Raising a lower bound with many small moment matrices: 8 electrons in 6 orbitals of chlorofluoromethane with its C–H5 bond stretched to 1.25 Å

Chlorofluoromethane (CH₂ClF, SMILES FCCl), with its C–H5 bond stretched from 1.09 to 1.25 Å. Bond lengths in Å: C–Cl 1.78. We keep 8 electrons in 6 delocalized RHF/6-31G orbitals, named by their main parts, and freeze the other 26. Filled in the mean field: 1 = σ(C–Cl) + σ(C–H5), 2 = σ(C–Cl) − σ(C–H5), 3 = p(Cl) + p′(Cl), 4 = p(Cl) − p′(Cl). Empty: 5 = σ*(C–Cl), 6 = σ*(C–H5).

Let a_p and b_p remove an up and a down electron from orbital p, and E_pq = a_p†a_q + b_p†b_q. Then H = Σ h_pq E_pq + ½ Σ (pq|rs) (E_pq E_rs − δ_qr E_ps) is defined by these rounded integrals, with h_pq = h_qp and (pq|rs) = (qp|rs) = (rs|pq). Any others are set to zero. That can drop small repulsion integrals, apart from their mean field, which we add to h. With that and the rounding, this H is only a model of the active space. Energies are in millihartree.
h11 = −3719, h22 = −3110, h33 = −3210, h44 = −3171, h55 = −2951, h66 = −2262, h12 = −257, h13 = 7, h14 = 89, h15 = 18, h16 = −165, h23 = −13, h24 = −91, h25 = 202, h26 = 190, h34 = 4, h35 = −8, h45 = −60, h46 = −92, h56 = 32
(11|11) = 564, (11|22) = 451, (11|33) = 381, (11|44) = 383, (11|55) = 513, (11|66) = 430, (22|22) = 484, (22|33) = 298, (22|44) = 316, (22|55) = 418, (22|66) = 503, (33|33) = 523, (33|44) = 452, (33|55) = 387, (33|66) = 231, (44|44) = 494, (44|55) = 384, (44|66) = 258, (55|55) = 520, (55|66) = 394, (66|66) = 599
(12|12) = 98, (13|13) = 21, (14|14) = 24, (15|15) = 113, (16|16) = 39, (23|23) = 11, (24|24) = 42, (25|25) = 50, (26|26) = 121, (34|34) = 27, (35|35) = 17, (45|45) = 19, (46|46) = 15, (56|56) = 28
(11|12) = 26, (11|14) = −11, (11|15) = 66, (11|16) = 45, (11|24) = −14, (11|25) = −13, (11|26) = −54, (11|45) = 11, (11|46) = 11, (11|56) = 8, (22|12) = −47, (22|14) = 26, (22|15) = 50, (22|16) = 12, (22|23) = −6, (22|24) = −46, (22|25) = 29, (22|26) = −26, (22|45) = −12, (22|46) = −4, (22|56) = 7, (33|12) = 80, (33|14) = −27, (33|15) = −65, (33|16) = 19, (33|23) = 8, (33|24) = 51, (33|25) = −67, (33|26) = −14, (33|35) = 4, (33|45) = 15, (33|46) = 22, (33|56) = −15, (44|12) = 62, (44|14) = −29, (44|15) = −60, (44|16) = 16, (44|23) = 5, (44|24) = 52, (44|25) = −59, (44|26) = −7, (44|45) = 17, (44|46) = 22, (44|56) = −10, (55|12) = 48, (55|14) = −9, (55|15) = 63, (55|16) = 44, (55|25) = −5, (55|26) = −78, (55|45) = 6, (55|46) = 22, (55|56) = −15, (66|12) = −102, (66|14) = 35, (66|15) = 86, (66|23) = −10, (66|24) = −82, (66|25) = 62, (66|34) = 4, (66|45) = −13, (66|46) = −22, (66|56) = 26
(12|14) = −18, (12|15) = −34, (12|23) = 7, (12|24) = 50, (12|25) = −31, (12|26) = −22, (12|46) = 15, (12|56) = −30, (13|23) = 12, (13|34) = −4, (13|35) = −16, (14|15) = 14, (14|16) = −4, (14|24) = −5, (14|25) = 10, (14|45) = −18, (14|46) = −4, (15|16) = 23, (15|24) = −29, (15|25) = 46, (15|26) = −48, (15|45) = −6, (15|56) = 8, (16|25) = −12, (16|26) = −53, (16|45) = 5, (16|46) = 19, (23|24) = 4, (23|25) = −4, (23|34) = 5, (23|35) = −11, (24|25) = −29, (24|26) = −7, (24|45) = −4, (24|46) = 12, (24|56) = −13, (25|26) = −10, (25|45) = −6, (25|46) = −7, (25|56) = −7, (26|36) = −4, (26|46) = −36, (26|56) = 30, (46|56) = −10

E₀ is the lowest energy of this finite-basis H for 8 electrons with total spin 0. ⟨H⟩ is linear in the moments γ_pq = ⟨E_pq⟩ and Γ(pq|rs) = ⟨E_pq E_rs⟩ − δ_qr γ_ps, the spin-free one- and two-electron reduced density matrices (RDMs). As H is real, we can take the state to be real, with γ_pq = γ_qp and Γ(pq|rs) = Γ(rs|pq) = Γ(qp|sr). Minimizing ⟨H⟩ over all values of the moments that meet a chosen set of necessary conditions is a semidefinite program, and gives a lower bound (the variational 2-RDM method, or bootstrap).

Our operators are the excitations E_pq, the triplet excitations M_pq = √6 b_p†a_q, the singlet pairs S_pq = b_q a_p + b_p a_q, the triplet pairs T_pq = √6 a_q a_p, the hole pairs S† and T†, and c_p = √2 a_p and c†. The square roots only clear fractions. Averaging a state over all directions of its spin leaves γ and Γ unchanged, so we always do so, for trial states too. Then γ and Γ determine the averages of our operators' products, through ⟨a_p†a_q⟩ = γ_pq/2, ⟨a_p†b_r†b_s a_q⟩ = [2Γ(pq|rs) + Γ(ps|rq)]/6 and ⟨a_p†a_r†a_s a_q⟩ = [Γ(pq|rs) − Γ(ps|rq)]/6, and the same with a and b exchanged.

The N-representability conditions that we impose are:
- Sum rules, two for the number of electrons and one for the total spin: Σ γ_pp = 8, Σ_r Γ(pq|rr) = 7γ_pq and Σ_r Γ(pr|rq) = −2γ_pq.
- The square O†O has ⟨O†O⟩ ≥ 0 for every real combination O of the operators in a chosen basis, so that their moment matrix ⟨A†B⟩ is positive semidefinite. It has a block for each type of operator, and the constant 1 counts as type E. Complete blocks give the P (S, T), Q (S†, T†) and G (E, M) conditions.

For a cubic operator O, the three-body terms cancel in the anticommutator {O†, O} = O†O + OO†, which we take as its square. So ⟨{O†, O}⟩ ≥ 0 is one more condition on the same moments (Erdahl). Cubic operators in the basis get blocks of their own, with entries ⟨{A†, B}⟩. The blocks Ec and Ma hold the products E_pq c_r (spin 1/2) and M_pq a_r (spin 3/2), and if complete they give the T2 condition. Sc and Ta hold S_pq c_r (spin 1/2) and T_pq a_r (spin 3/2), and give T1. Not all are independent, as S_pq c_r + S_qr c_p + S_rp c_q = 0.

This H is small enough to diagonalize, so we do that first. To make a trial state, we take the main kets of the exact lowest state, and optimize and round their amplitudes. This trial state, which we don't normalize, gives an upper bound. In its kets, pq creates the singlet pair a_p†b_q† + a_q†b_p†, and pp creates a_p†b_p†.
ψ = 1000|11 22 33 44⟩ − 88|11 33 44 66⟩ − 71|22 33 44 55⟩ − 39|11 33 44 55⟩ − 37|12 33 44 66⟩ + 36|12 33 44 55⟩ − 31|11 24 33 66⟩ − 21|22 33 44 66⟩ − 16|11 22 33 55⟩ + 15|14 22 33 66⟩ − 14|11 22 44 55⟩ − 14|12 33 44 56⟩ + 14|15 26 33 44⟩ − 14|22 33 44 56⟩ − 13|11 22 33 66⟩ + 12|33 44 55 66⟩ + 6|11 25 33 46⟩ − 6|14 22 33 55⟩ − 5|11 24 33 55⟩ + 5|11 33 44 56⟩ + 5|15 22 33 44⟩ − 5|16 22 33 45⟩ − 4|16 22 33 44⟩ − 3|11 22 33 45⟩ − 3|11 22 33 46⟩ − 3|11 23 44 66⟩ + 3|11 25 33 44⟩ + 3|16 33 44 55⟩ + 3|24 33 55 66⟩ − 2|25 33 44 66⟩ + |11 26 33 45⟩ − |11 26 33 55⟩ − |11 26 44 55⟩ + |11 33 55 66⟩ + |11 44 55 66⟩ + |12 33 46 55⟩ − |14 33 55 66⟩ + |15 22 33 66⟩ + |15 24 33 66⟩ + |22 33 55 66⟩
Its energy is U ≈ −15714.508, and its correlation energy, counted from its first ket, is 38. The orbitals hold 1.98, 1.97, 2.00, 2.00, 0.02 and 0.03 electrons. By the gap we mean U minus the lower bound, and by a gain or loss a rise or fall of the lower bound. We also use E₀ to judge our progress and decide when to stop.

We start with every linear and quadratic operator in the basis. The bound is then −15715.697.

Small matrices are cheaper than large ones, so instead of enlarging that basis we now choose small sets of operators of one type, and require each set's own moment matrix to be positive semidefinite. Sets may overlap. A step can start a new set, extend one, or merge two, and its cost is the number of new entries below the diagonal. At each step we look for moves that would rule out the current minimizer, and shortlist them by cheap estimates that use ψ. We try each candidate by solving again, and keep the one that gains most for its cost. Those that we show or work through are picked afterwards: the best of each sort of move, and a random sample of the others. Choices are made before rounding, and ties or very near ties are broken arbitrarily. Gains, losses and computed bounds follow from the rounded gaps, so a very small gain or loss shows as zero. Moments, matrix entries, weights and other diagnostics are each rounded from unrounded values, so they can disagree in the last digits, or show as zero when small. Numbers are computed in floating point unless they are called proved. Proved bounds are rounded outwards, and the windows between them come from the printed numbers, as do percentages. By the minimizer we mean the optimal moments, taken near their analytic centre if they aren't unique.

Steps 1 to 5, showing only what we keep:
step | gap | choice | cost | gain
1 | 1.189 | start {M61a6, M62a5} | 1 | 0.077
2 | 1.112 | start {M51a5, M51a6, M52a5, M61a5} | 6 | 0.174
3 | 0.938 | add M45a6 to {M61a6, M62a5} | 2 | 0.030
4 | 0.908 | start {M11a5, M11a6, M12a5} | 3 | 0.024
5 | 0.884 | add M12a6 to {M11a5, M11a6, M12a5} | 3 | 0.035

The dual solution is a certificate: it writes ⟨H⟩ as the bound plus nonnegative terms, such as weighted squares. A term's slack is its value in ψ, so the slacks add up to the gap and show where the bound, or ψ, falls short. In a tight certificate, an operator's square can therefore have a large weight only if the operator nearly annihilates ψ. A certificate's split into squares isn't unique, so squares that we quote in different places can come from different splits.

Step 6. The gap is 0.849. We try 19 candidates, and show 6.
Terms with most slack, taking at most one from each block: the square of E66 − 0.75 E12 + 0.65 E22 − 2.1 + … with weight 124 has 0.19; the square of T15† − 0.38 T26† + 0.38 T25† + 0.15 T16† + … with weight 124 has 0.08; the square of M52a5 + 0.93 M51a5 − 0.35 M51a6 − 0.35 M61a5 with weight 32 has 0.05.
The minimizer has Γ(12|55) = −0.0135 (−0.0149 in ψ; coefficient 96 in ⟨H⟩, counting every term with this moment) and γ55 = 0.0236 (0.0224 in ψ). For A = S25c6, B = S15c6 and C = S55c2,
⟨{A†, A}⟩ = 4 − 2γ22 − 2γ55 − 2γ66 + 2Γ(22|55) + Γ(22|66) + 2Γ(25|52) + Γ(55|66) = 0.0002
⟨{A†, B}⟩ = −2γ12 + 2Γ(12|55) + Γ(12|66) + 2Γ(15|52) = 0.0038, ⟨{B†, B}⟩ = 4 − 2γ11 − 2γ55 − 2γ66 + 2Γ(11|55) + Γ(11|66) + 2Γ(15|51) + Γ(55|66) = 0.0089
⟨{A†, C}⟩ = 2γ56 + 2Γ(25|62) − 2Γ(55|56) = −0.006, ⟨{B†, C}⟩ = 2Γ(15|62) = −0.030, ⟨{C†, C}⟩ = 8 − 4γ22 − 8γ55 + 4Γ(22|55) + 4Γ(55|55) = 0.13
So O = A − 0.7B − 0.1C has ⟨{O†, O}⟩ = −0.0025, against 0.00066 in ψ.
candidate | a violated O | ⟨{O†, O}⟩ | in ψ | cost | gain
add M52a6 to {M51a5, M51a6, M52a5, M61a5} | M52a5 + 0.9 M51a5 − 0.5 M51a6 − 0.4 M61a5 + 0.3 M52a6 | −0.00069 | 0.0033 | 4 | 0.018
add M44a6 to {M11a5, M11a6, M12a5, M12a6} | M11a6 − 0.7 M11a5 − 0.7 M12a6 − 0.6 M12a5 + 0.5 M44a6 | −0.0024 | 0.0010 | 4 | 0.070
start {M21a6, M65a6} | M65a6 − 0.2 M21a6 | −0.00067 | 0.0015 | 1 | 0.003
start {S15c6, S25c6} | S25c6 − 0.4 S15c6 | −0.0014 | 0.00094 | 1 | 0.008
start {S15c6, S25c6, S55c2} | S25c6 − 0.7 S15c6 − 0.1 S55c2 | −0.0025 | 0.00066 | 3 | 0.016
start {S25c6, S56c1} | S25c6 + 0.3 S56c1 | −0.00065 | 0.0010 | 1 | 0.002
We add M44a6 to {M11a5, M11a6, M12a5, M12a6}.

Step 7. The gap is 0.779. We try 19 candidates, and show 5.
Slack in each block or other part of the certificate, leaving out any that rounds to zero: E 0.35, M 0.09, S 0.05, S† 0.07, T† 0.09, Ma 0.13.
The minimizer has Γ(66|66) = 0.0280 (0.0266 in ψ) and Γ(12|65) = 0.0180 (0.0160 in ψ; coefficient −60 in ⟨H⟩). For A = M62a6 and B = M51a6,
⟨{A†, A}⟩ = 3γ66 − Γ(22|66) − 2Γ(26|62) − 3Γ(66|66) = 0.00379
⟨{A†, B}⟩ = −2Γ(12|65) − Γ(15|62) = −0.0209, ⟨{B†, B}⟩ = 3γ55 − 2Γ(11|55) + Γ(11|66) − Γ(15|51) − Γ(16|61) − 2Γ(55|66) − Γ(56|65) = 0.100
So O = A + 0.2B has ⟨{O†, O}⟩ = −0.00057, against 0.0016 in ψ.
candidate | a violated O | ⟨{O†, O}⟩ | in ψ | cost | gain
add M54a5 to {M51a5, M51a6, M52a5, M61a5} | M52a5 + 0.9 M51a5 − 0.4 M51a6 − 0.4 M54a5 − 0.4 M61a5 | −0.0011 | 0.0024 | 4 | 0.023
add M21a6 to {M11a5, M11a6, M12a5, M12a6, M44a6} | M11a5 + 0.6 M12a6 + 0.4 M21a6 + 0.3 M12a5 − 0.3 M44a6 | −0.0011 | 0.0026 | 5 | 0.023
start {M21a3, M31a3} | M31a3 + 0.04 M21a3 | −0.00029 | 0.000028 | 1 | 0.005
start {M31a3, M41a3} | M31a3 − 0.1 M41a3 | −0.00027 | 0.000033 | 1 | 0.005
start {M51a6, M62a6} | M62a6 + 0.2 M51a6 | −0.00057 | 0.0016 | 1 | 0.003
We add M54a5 to {M51a5, M51a6, M52a5, M61a5}.

Step 8. The gap is 0.756. We try 20 candidates, and show 5.
The minimizer has Γ(66|66) = 0.0279 (0.0266 in ψ) and Γ(16|61) = −0.0254 (−0.0247 in ψ; coefficient 39 in ⟨H⟩). For A = E61c6, B = E66c1 and C = E61c5,
⟨{A†, A}⟩ = 2γ66 + Γ(11|66) + 2Γ(16|61) − Γ(66|66) = 0.02953
⟨{A†, B}⟩ = −γ66 − Γ(66|66) = −0.05868, ⟨{B†, B}⟩ = 2γ66 + 2Γ(66|66) = 0.1174
⟨{A†, C}⟩ = Γ(11|56) − Γ(56|66) = −0.0051, ⟨{B†, C}⟩ = Γ(15|61) − Γ(56|66) = 0.0019, ⟨{C†, C}⟩ = 2γ66 + Γ(11|55) + 2Γ(16|61) − Γ(55|66) = 0.017
So O = A + 0.5B + 0.2C has ⟨{O†, O}⟩ = −0.00078, against 0.0017 in ψ.
candidate | a violated O | ⟨{O†, O}⟩ | in ψ | cost | gain
add M52a6 to {M51a5, M51a6, M52a5, M54a5, M61a5} | M52a5 + 0.9 M51a5 − 0.6 M51a6 − 0.5 M54a5 − 0.5 M61a5 + 0.4 M52a6 | −0.0016 | 0.0039 | 5 | 0.029
start {E61c5, E61c6, E66c1} | E61c6 + 0.5 E66c1 + 0.2 E61c5 | −0.00078 | 0.0017 | 3 | 0.006
start {M11a2, M51a6, M62a6} | M62a6 + 0.5 M11a2 + 0.1 M51a6 | −0.0012 | 0.0025 | 3 | 0.006
start {M11a5, M12a5, M65a6} | M65a6 + 0.6 M11a5 + 0.3 M12a5 | −0.0030 | 0.0019 | 3 | 0.015
start {M21a3, M31a3} | M31a3 + 0.04 M21a3 | −0.00026 | 0.000028 | 1 | 0.003
We add M52a6 to {M51a5, M51a6, M52a5, M54a5, M61a5}.

Step 9. The gap is 0.727. We try 18 candidates, and show 6.
candidate | a violated O | ⟨{O†, O}⟩ | in ψ | cost | gain
add M51a6 to {M11a5, M11a6, M12a5, M12a6, M44a6} | M11a6 − 0.9 M11a5 − 0.7 M12a5 − 0.6 M12a6 + 0.4 M44a6 − 0.07 M51a6 | −0.00049 | 0.0012 | 5 | 0.013
add M11a5 to {M51a5, M51a6, M52a5, M52a6, M54a5, M61a5} | M51a5 + 0.9 M52a5 − 0.37 M61a5 − 0.33 M51a6 − 0.2 M11a5 − 0.2 M54a5 | −0.000067 | 0.0018 | 6 | 0.015
add M54a6 to {M51a5, M51a6, M52a5, M52a6, M54a5, M61a5} | M52a6 − 0.8 M51a6 + 0.7 M52a5 − 0.4 M54a5 − 0.4 M54a6 − 0.3 M61a5 | −0.0021 | 0.0037 | 6 | 0.063
start {M31a3, M41a3} | M31a3 − 0.1 M41a3 | −0.00022 | 0.000033 | 1 | 0.002
start {M51a6, M55a6, M62a6} | M62a6 + 0.5 M55a6 + 0.2 M51a6 | −0.0014 | 0.0024 | 3 | 0.006
start {S11c6, S16c2, S16c4} | S16c2 − 0.4 S16c4 + 0.2 S11c6 | −0.0014 | 0.0015 | 3 | 0.013
We add M54a6 to {M51a5, M51a6, M52a5, M52a6, M54a5, M61a5}.

Step 10. The gap is 0.664. We try 19 candidates, and show 8.
The minimizer has Γ(16|61) = −0.0253 (−0.0247 in ψ; coefficient 39 in ⟨H⟩) and Γ(66|66) = 0.0277 (0.0266 in ψ). For A = M11a2, B = M62a6, C = M51a5 and D = M22a4,
⟨{A†, A}⟩ = 3γ11 − 3Γ(11|11) − Γ(11|22) − 2Γ(12|21) = 0.0031
⟨{A†, B}⟩ = Γ(11|66) + 2Γ(16|61) = −0.0033, ⟨{B†, B}⟩ = 3γ66 − Γ(22|66) − 2Γ(26|62) − 3Γ(66|66) = 0.0049
⟨{A†, C}⟩ = −Γ(12|55) − 2Γ(15|52) = −0.0031, ⟨{B†, C}⟩ = 0, ⟨{C†, C}⟩ = 3γ55 − Γ(11|55) − 2Γ(15|51) − 3Γ(55|55) = 0.006
⟨{A†, D}⟩ = Γ(11|24) + 2Γ(12|41) = −0.0055, ⟨{B†, D}⟩ = −Γ(24|66) − 2Γ(26|64) = −0.0018, ⟨{C†, D}⟩ = 0, ⟨{D†, D}⟩ = 3γ22 − 3Γ(22|22) − Γ(22|44) − 2Γ(24|42) = 0.022
So O = A + 0.6B + 0.4C + 0.3D has ⟨{O†, O}⟩ = −0.0026, against 0.0016 in ψ.
candidate | a violated O | ⟨{O†, O}⟩ | in ψ | cost | gain
add M22a5 to {M11a5, M11a6, M12a5, M12a6, M44a6} | M11a5 − 0.8 M11a6 + 0.6 M12a5 + 0.47 M12a6 − 0.3 M44a6 + 0.2 M22a5 | −0.00041 | 0.00095 | 5 | 0.009
add M11a4 to {M51a5, M51a6, M52a5, M52a6, M54a5, M54a6, M61a5} | (no short one found with round coefficients and a sizeable violation) | – | – | 7 | 0.026
add M22a4 to {M51a5, M51a6, M52a5, M52a6, M54a5, M54a6, M61a5} | (no short one found with round coefficients and a sizeable violation) | – | – | 7 | 0.021
add M62a5 to {M51a5, M51a6, M52a5, M52a6, M54a5, M54a6, M61a5} | M51a5 + 0.8 M52a5 − 0.3 M51a6 − 0.3 M54a5 + 0.25 M62a5 + 0.2 M52a6 | −0.00064 | 0.0020 | 7 | 0.027
start {M11a2, M22a4, M51a5, M62a6} | M11a2 + 0.6 M62a6 + 0.4 M51a5 + 0.3 M22a4 | −0.0026 | 0.0016 | 6 | 0.013
start {M22a6, M51a6, M55a6, M62a6} | M62a6 + 0.6 M55a6 − 0.2 M22a6 + 0.2 M51a6 | −0.0021 | 0.0024 | 6 | 0.008
start {S15c6, S16c5, S25c6} | S25c6 + 0.7 S16c5 − 0.5 S15c6 | −0.0016 | 0.0016 | 3 | 0.003
start {S15c6, S16c5, S25c6, S45c6} | S25c6 + 0.7 S16c5 − 0.5 S15c6 − 0.2 S45c6 | −0.0021 | 0.0016 | 6 | 0.005
We add M62a5 to {M51a5, M51a6, M52a5, M52a6, M54a5, M54a6, M61a5}.

Step 11. The gap is 0.637. We try 24 candidates, and show 8.
Terms with most slack: the square of E66 + E26 + 0.91 E25 − 1.84 + … with weight 77 has 0.13; the square of M51a5 + 0.92 M52a5 − 0.65 M51a6 + 0.65 M52a6 + … with weight 40 has 0.07.
The minimizer has Γ(66|66) = 0.0276 (0.0266 in ψ) and Γ(55|66) = 0.007 (0.004 in ψ). For A = M62a6, B = M65a6, C = M55a6 and D = M51a6,
⟨{A†, A}⟩ = 3γ66 − Γ(22|66) − 2Γ(26|62) − 3Γ(66|66) = 0.0053
⟨{A†, B}⟩ = −Γ(25|66) − 2Γ(26|65) = 0.0023, ⟨{B†, B}⟩ = 3γ66 − Γ(55|66) − 2Γ(56|65) − 3Γ(66|66) = 0.0020
⟨{A†, C}⟩ = −2Γ(25|56) − Γ(26|55) = −0.0019, ⟨{B†, C}⟩ = 3γ56 − 3Γ(55|56) − 3Γ(56|66) = 0.0003, ⟨{C†, C}⟩ = 3γ55 − 3Γ(55|55) − Γ(55|66) − 2Γ(56|65) = 0.0036
⟨{A†, D}⟩ = −2Γ(12|65) − Γ(15|62) = −0.0220, ⟨{B†, D}⟩ = −3Γ(15|65) = −0.0038, ⟨{C†, D}⟩ = −3Γ(15|55) + Γ(15|66) − Γ(16|65) = 0.0007, ⟨{D†, D}⟩ = 3γ55 − 2Γ(11|55) + Γ(11|66) − Γ(15|51) − Γ(16|61) − 2Γ(55|66) − Γ(56|65) = 0.103
So O = A − 0.6B + 0.4C + 0.2D has ⟨{O†, O}⟩ = −0.0015, against 0.0025 in ψ.
candidate | a violated O | ⟨{O†, O}⟩ | in ψ | cost | gain
add M11a4 to {M51a5, M51a6, M52a5, M52a6, M54a5, M54a6, M61a5, M62a5} | (no short one found with round coefficients and a sizeable violation) | – | – | 8 | 0.026
add M11a5 to {M51a5, M51a6, M52a5, M52a6, M54a5, M54a6, M61a5, M62a5} | (no short one found with round coefficients and a sizeable violation) | – | – | 8 | 0.027
add M21a5 to {M51a5, M51a6, M52a5, M52a6, M54a5, M54a6, M61a5, M62a5} | (no short one found with round coefficients and a sizeable violation) | – | – | 8 | 0.012
add M22a5 to {M51a5, M51a6, M52a5, M52a6, M54a5, M54a6, M61a5, M62a5} | (no short one found with round coefficients and a sizeable violation) | – | – | 8 | 0.017
add M42a4 to {M51a5, M51a6, M52a5, M52a6, M54a5, M54a6, M61a5, M62a5} | (no short one found with round coefficients and a sizeable violation) | – | – | 8 | 0.032
add M52a4 to {M51a5, M51a6, M52a5, M52a6, M54a5, M54a6, M61a5, M62a5} | (no short one found with round coefficients and a sizeable violation) | – | – | 8 | 0.008
start {M11a5, M12a5, M42a6, M65a6} | M65a6 + 0.6 M11a5 + 0.3 M12a5 − 0.3 M42a6 | −0.0017 | 0.0018 | 6 | 0.003
start {M51a6, M55a6, M62a6, M65a6} | M62a6 − 0.6 M65a6 + 0.4 M55a6 + 0.2 M51a6 | −0.0015 | 0.0025 | 6 | 0.005
We add M42a4 to {M51a5, M51a6, M52a5, M52a6, M54a5, M54a6, M61a5, M62a5}.

Step 12. The gap is 0.605. We try 23 candidates, and show 7.
candidate | a violated O | ⟨{O†, O}⟩ | in ψ | cost | gain
add M51a6 to {M11a5, M11a6, M12a5, M12a6, M44a6} | M11a6 − 0.9 M11a5 − 0.7 M12a5 − 0.5 M12a6 + 0.3 M44a6 − 0.07 M51a6 | −0.00047 | 0.0014 | 5 | 0.008
add M12a4 to {M42a4, M51a5, M51a6, M52a5, M52a6, M54a5, M54a6, M61a5, M62a5} | M52a6 − 0.5 M51a6 − 0.4 M54a6 + 0.3 M51a5 − 0.2 M12a4 + 0.2 M62a5 | −0.00023 | 0.0019 | 9 | 0.027
add M21a4 to {M42a4, M51a5, M51a6, M52a5, M52a6, M54a5, M54a6, M61a5, M62a5} | (no short one found with round coefficients and a sizeable violation) | – | – | 9 | 0.019
add M21a5 to {M42a4, M51a5, M51a6, M52a5, M52a6, M54a5, M54a6, M61a5, M62a5} | (no short one found with round coefficients and a sizeable violation) | – | – | 9 | 0.010
add M22a5 to {M42a4, M51a5, M51a6, M52a5, M52a6, M54a5, M54a6, M61a5, M62a5} | (no short one found with round coefficients and a sizeable violation) | – | – | 9 | 0.023
start {M12a6, M22a6, M62a6, M65a6} | M65a6 + 0.7 M12a6 − 0.6 M62a6 + 0.4 M22a6 | −0.0019 | 0.0028 | 6 | 0.004
start {M52a6, M62a6, M65a6} | M62a6 − 0.7 M65a6 + 0.3 M52a6 | −0.00052 | 0.0022 | 3 | 0.001
We add M12a4 to {M42a4, M51a5, M51a6, M52a5, M52a6, M54a5, M54a6, M61a5, M62a5}.

Step 13. The gap is 0.578. We try 21 candidates, and show 6.
candidate | a violated O | ⟨{O†, O}⟩ | in ψ | cost | gain
add M15a6 to {M11a5, M11a6, M12a5, M12a6, M44a6} | M11a5 − 0.7 M11a6 + 0.7 M12a5 − 0.1 M44a6 + 0.01 M15a6 | −0.00024 | 0.0020 | 5 | 0.007
add M42a6 to {M11a5, M11a6, M12a5, M12a6, M44a6} | M11a5 − 0.9 M11a6 + 0.73 M12a5 + 0.3 M12a6 − 0.2 M44a6 − 0.1 M42a6 | −0.00022 | 0.0013 | 5 | 0.004
add M21a5 to {M12a4, M42a4, M51a5, M51a6, M52a5, M52a6, M54a5, M54a6, M61a5, M62a5} | (no short one found with round coefficients and a sizeable violation) | – | – | 10 | 0.015
add M22a5 to {M12a4, M42a4, M51a5, M51a6, M52a5, M52a6, M54a5, M54a6, M61a5, M62a5} | (no short one found with round coefficients and a sizeable violation) | – | – | 10 | 0.029
start {M52a6, M54a6, M62a6, M65a6} | M62a6 − 0.6 M65a6 + 0.4 M52a6 − 0.1 M54a6 | −0.0010 | 0.0024 | 6 | 0.003
start {M52a6, M62a6, M65a6} | M62a6 − 0.7 M65a6 + 0.3 M52a6 | −0.00061 | 0.0022 | 3 | 0.001
We add M22a5 to {M12a4, M42a4, M51a5, M51a6, M52a5, M52a6, M54a5, M54a6, M61a5, M62a5}.

Step 14. The gap is 0.549. We try 19 candidates, and show 8.
The minimizer has Γ(55|66) = 0.0067 (0.0037 in ψ) and Γ(66|66) = 0.0274 (0.0266 in ψ). For A = M65a6, B = M62a6, C = M12a6 and D = M61a6,
⟨{A†, A}⟩ = 3γ66 − Γ(55|66) − 2Γ(56|65) − 3Γ(66|66) = 0.00252
⟨{A†, B}⟩ = −Γ(25|66) − 2Γ(26|65) = 0.00237, ⟨{B†, B}⟩ = 3γ66 − Γ(22|66) − 2Γ(26|62) − 3Γ(66|66) = 0.0057
⟨{A†, C}⟩ = −Γ(12|56) − 2Γ(16|52) = −0.00431, ⟨{B†, C}⟩ = 3γ16 − Γ(12|26) − 2Γ(16|22) − 3Γ(16|66) = −0.0012, ⟨{C†, C}⟩ = 3γ11 − 2Γ(11|22) − 2Γ(11|66) − Γ(12|21) − Γ(16|61) + Γ(22|66) − Γ(26|62) = 0.0122
⟨{A†, D}⟩ = −Γ(15|66) − 2Γ(16|65) = −0.00197, ⟨{B†, D}⟩ = −Γ(12|66) − 2Γ(16|62) = 0.0020, ⟨{C†, D}⟩ = −3Γ(12|16) = −0.0008, ⟨{D†, D}⟩ = 3γ66 − Γ(11|66) − 2Γ(16|61) − 3Γ(66|66) = 0.0122
So O = A − 0.4B + 0.3C + 0.2D has ⟨{O†, O}⟩ = −0.00038, against 0.0019 in ψ.
candidate | a violated O | ⟨{O†, O}⟩ | in ψ | cost | gain
merge {M45a6, M61a6, M62a5} and {M11a5, M11a6, M12a5, M12a6, M44a6} | M11a5 − 0.9 M11a6 + 0.72 M12a5 + 0.23 M12a6 − 0.2 M44a6 + 0.2 M61a6 | −0.00027 | 0.0020 | 15 | 0.006
merge {M45a6, M61a6, M62a5} and {M12a4, M22a5, M42a4, M51a5, M51a6, M52a5, M52a6, M54a5, M54a6, M61a5, M62a5} | (no short one found with round coefficients and a sizeable violation) | – | – | 20 | 0.006
add M15a6 to {M11a5, M11a6, M12a5, M12a6, M44a6} | M11a5 − 0.7 M11a6 + 0.7 M12a5 − 0.1 M44a6 + 0.005 M15a6 | −0.00010 | 0.0016 | 5 | 0.002
add M51a6 to {M11a5, M11a6, M12a5, M12a6, M44a6} | M11a5 − 0.9 M11a6 + 0.73 M12a5 + 0.3 M12a6 − 0.26 M44a6 + 0.04 M51a6 | −0.00015 | 0.0012 | 5 | 0.002
add M61a2 to {M11a5, M11a6, M12a5, M12a6, M44a6} | M12a6 − 0.8 M11a6 − 0.4 M44a6 − 0.3 M11a5 − 0.02 M61a2 | −0.00047 | 0.0015 | 5 | 0.002
add M24a5 to {M12a4, M22a5, M42a4, M51a5, M51a6, M52a5, M52a6, M54a5, M54a6, M61a5, M62a5} | (no short one found with round coefficients and a sizeable violation) | – | – | 11 | 0.005
add M25a6 to {M12a4, M22a5, M42a4, M51a5, M51a6, M52a5, M52a6, M54a5, M54a6, M61a5, M62a5} | M52a6 − 0.5 M51a6 − 0.4 M54a6 − 0.2 M12a4 − 0.02 M25a6 | −0.0010 | 0.0013 | 11 | 0.021
start {M12a6, M61a6, M62a6, M65a6} | M65a6 − 0.4 M62a6 + 0.3 M12a6 + 0.2 M61a6 | −0.00038 | 0.0019 | 6 | 0.000
We add M25a6 to {M12a4, M22a5, M42a4, M51a5, M51a6, M52a5, M52a6, M54a5, M54a6, M61a5, M62a5}.

Step 15. The gap is 0.528. We try 18 candidates, and show 8.
Slack by part: E 0.26, M 0.04, S 0.02, S† 0.05, T† 0.06, Ma 0.10.
The minimizer has Γ(66|66) = 0.0275 (0.0266 in ψ) and Γ(26|65) = −0.0013 (−0.0006 in ψ; coefficient 60 in ⟨H⟩). For A = M62a6, B = M65a6, C = M51a6 and D = M61a6,
⟨{A†, A}⟩ = 3γ66 − Γ(22|66) − 2Γ(26|62) − 3Γ(66|66) = 0.0052
⟨{A†, B}⟩ = −Γ(25|66) − 2Γ(26|65) = 0.00241, ⟨{B†, B}⟩ = 3γ66 − Γ(55|66) − 2Γ(56|65) − 3Γ(66|66) = 0.0023
⟨{A†, C}⟩ = −2Γ(12|65) − Γ(15|62) = −0.0217, ⟨{B†, C}⟩ = −3Γ(15|65) = −0.0031, ⟨{C†, C}⟩ = 3γ55 − 2Γ(11|55) + Γ(11|66) − Γ(15|51) − Γ(16|61) − 2Γ(55|66) − Γ(56|65) = 0.104
⟨{A†, D}⟩ = −Γ(12|66) − 2Γ(16|62) = 0.0020, ⟨{B†, D}⟩ = −Γ(15|66) − 2Γ(16|65) = −0.0019, ⟨{C†, D}⟩ = 3γ56 − 2Γ(11|56) − Γ(15|61) − 3Γ(56|66) = −0.001, ⟨{D†, D}⟩ = 3γ66 − Γ(11|66) − 2Γ(16|61) − 3Γ(66|66) = 0.012
So O = A − 0.7B + 0.2C − 0.2D has ⟨{O†, O}⟩ = −0.0015, against 0.0023 in ψ.
candidate | a violated O | ⟨{O†, O}⟩ | in ψ | cost | gain
merge {M45a6, M61a6, M62a5} and {M11a5, M11a6, M12a5, M12a6, M44a6} | M11a5 − 0.9 M11a6 + 0.72 M12a5 + 0.3 M12a6 − 0.2 M44a6 + 0.15 M61a6 | −0.00023 | 0.0015 | 15 | 0.004
merge {M45a6, M61a6, M62a5} and {M12a4, M22a5, M25a6, M42a4, M51a5, M51a6, M52a5, M52a6, M54a5, M54a6, M61a5, M62a5} | (no short one found with round coefficients and a sizeable violation) | – | – | 22 | 0.028
add M54a6 to {M45a6, M61a6, M62a5} | M61a6 − 0.36 M62a5 − 0.04 M54a6 + 0.013 M45a6 | −0.00014 | 0.0013 | 3 | 0.000
add M65a6 to {M45a6, M61a6, M62a5} | M61a6 + 0.5 M65a6 − 0.35 M62a5 + 0.01 M45a6 | −0.00075 | 0.0024 | 3 | 0.003
add M42a6 to {M11a5, M11a6, M12a5, M12a6, M44a6} | M11a5 − 0.9 M11a6 + 0.74 M12a5 + 0.4 M12a6 − 0.3 M44a6 − 0.14 M42a6 | −0.00031 | 0.0011 | 5 | 0.005
add M12a6 to {M12a4, M22a5, M25a6, M42a4, M51a5, M51a6, M52a5, M52a6, M54a5, M54a6, M61a5, M62a5} | M52a6 − 0.46 M51a6 − 0.38 M54a6 − 0.2 M12a4 + 0.15 M12a6 − 0.023 M25a6 | −0.00010 | 0.0014 | 12 | 0.008
add M45a6 to {M12a4, M22a5, M25a6, M42a4, M51a5, M51a6, M52a5, M52a6, M54a5, M54a6, M61a5, M62a5} | M52a6 − 0.46 M51a6 − 0.4 M54a6 − 0.2 M12a4 − 0.02 M25a6 + 0.01 M45a6 | −0.00051 | 0.00092 | 12 | 0.020
start {M51a6, M61a6, M62a6, M65a6} | M62a6 − 0.7 M65a6 + 0.2 M51a6 − 0.2 M61a6 | −0.0015 | 0.0023 | 6 | 0.003
We add M45a6 to {M12a4, M22a5, M25a6, M42a4, M51a5, M51a6, M52a5, M52a6, M54a5, M54a6, M61a5, M62a5}.

Steps 16 to 30, showing only what we keep:
step | gap | choice | cost | gain
16 | 0.508 | add M62a6 to {M12a4, M22a5, M25a6, M42a4, M45a6, M51a5, M51a6, M52a5, M52a6, M54a5, M54a6, M61a5, M62a5} | 13 | 0.017
17 | 0.491 | add M22a6 to {M12a4, M22a5, M25a6, M42a4, M45a6, M51a5, M51a6, M52a5, M52a6, M54a5, M54a6, M61a5, M62a5, M62a6} | 14 | 0.026
18 | 0.465 | add M22a4 to {M12a4, M22a5, M22a6, M25a6, M42a4, M45a6, M51a5, M51a6, M52a5, M52a6, M54a5, M54a6, M61a5, M62a5, M62a6} | 15 | 0.024
19 | 0.441 | start {M33a6, M62a3} | 1 | 0.001
20 | 0.440 | add M61a2 to {M11a5, M11a6, M12a5, M12a6, M44a6} | 5 | 0.005
21 | 0.435 | add M65a6 to {M11a5, M11a6, M12a5, M12a6, M44a6, M61a2} | 6 | 0.007
22 | 0.428 | add M42a6 to {M11a5, M11a6, M12a5, M12a6, M44a6, M61a2, M65a6} | 7 | 0.013
23 | 0.415 | add M53a6 to {M12a4, M22a4, M22a5, M22a6, M25a6, M42a4, M45a6, M51a5, M51a6, M52a5, M52a6, M54a5, M54a6, M61a5, M62a5, M62a6} | 16 | 0.010
24 | 0.405 | add M51a6 to {M11a5, M11a6, M12a5, M12a6, M42a6, M44a6, M61a2, M65a6} | 8 | 0.005
25 | 0.400 | add M15a6 to {M12a4, M22a4, M22a5, M22a6, M25a6, M42a4, M45a6, M51a5, M51a6, M52a5, M52a6, M53a6, M54a5, M54a6, M61a5, M62a5, M62a6} | 17 | 0.008
26 | 0.392 | add M52a4 to {M12a4, M15a6, M22a4, M22a5, M22a6, M25a6, M42a4, M45a6, M51a5, M51a6, M52a5, M52a6, M53a6, M54a5, M54a6, M61a5, M62a5, M62a6} | 18 | 0.009
27 | 0.383 | add M61a6 to {M11a5, M11a6, M12a5, M12a6, M42a6, M44a6, M51a6, M61a2, M65a6} | 9 | 0.004
28 | 0.379 | add M11a4 to {M12a4, M15a6, M22a4, M22a5, M22a6, M25a6, M42a4, M45a6, M51a5, M51a6, M52a4, M52a5, M52a6, M53a6, M54a5, M54a6, M61a5, M62a5, M62a6} | 19 | 0.008
29 | 0.371 | add M21a4 to {M11a4, M12a4, M15a6, M22a4, M22a5, M22a6, M25a6, M42a4, M45a6, M51a5, M51a6, M52a4, M52a5, M52a6, M53a6, M54a5, M54a6, M61a5, M62a5, M62a6} | 20 | 0.007
30 | 0.364 | add M65a6 to {M11a4, M12a4, M15a6, M21a4, M22a4, M22a5, M22a6, M25a6, M42a4, M45a6, M51a5, M51a6, M52a4, M52a5, M52a6, M53a6, M54a5, M54a6, M61a5, M62a5, M62a6} | 21 | 0.008

We stop here to keep the program small. We end with 4 sets and 280 entries, for which the bound is −15714.864 and the gap is 0.356:
set | loss if removed
M45a6, M61a6, M62a5 | 0.000
M33a6, M62a3 | 0.000
M11a5, M11a6, M12a5, M12a6, M42a6, M44a6, M51a6, M61a2, M61a6, M65a6 | 0.046
M11a4, M12a4, M15a6, M21a4, M22a4, M22a5, M22a6, M25a6, M42a4, M45a6, M51a5, M51a6, M52a4, M52a5, M52a6, M53a6, M54a5, M54a6, M61a5, M62a5, M62a6, M65a6 | 0.424
Merging all the sets of each type would take 496 entries and leave a gap of 0.320.

Completing every cubic block would leave a gap of 0.032.

The sum-of-squares certificate for the conditions that we chose, rounded to rational numbers and verified in exact arithmetic, proves E₀ ≥ −15714.865. These are some of its main squares:
weight | operator | slack
293 | E15 + 0.52 E25 − 0.27 E26 − 0.44 + … | 0.074
267 | E26 − 0.49 E16 − 0.23 E46 + 0.17 E25 + … | 0.094
81 | M52a6 − 0.55 M51a6 − 0.39 M54a6 + 0.28 M52a5 + … | 0.016
57 | M51a5 + 0.69 M52a5 + 0.61 M42a4 − 0.26 M51a6 + … | 0.019
46 | M62a6 + 0.34 M42a4 + 0.27 M54a5 + 0.26 M51a6 + … | 0.016
22 | M11a6 − 0.85 M12a6 − 0.58 M65a6 − 0.52 M11a5 + … | 0.010
Since M52a6 takes an electron from the nearly empty σ*(C–H5), and its adjoint takes an electron from the nearly empty σ*(C–Cl), both nearly annihilate ψ, and its square averages to only 0.037 there.
Since M12a6 puts an electron into the nearly full σ(C–Cl) + σ(C–H5), and its adjoint puts an electron into the nearly full σ(C–Cl) − σ(C–H5), both nearly annihilate ψ, and its square averages to only 0.015 there.

With the trial state, we have proved −15714.865 ≤ E₀ ≤ −15714.507, a window of 0.358, or 0.94% of ψ's correlation energy. Our earlier diagonalization gave E₀ ≈ −15714.536, so the lower bound is off by 0.329 and the upper by 0.029.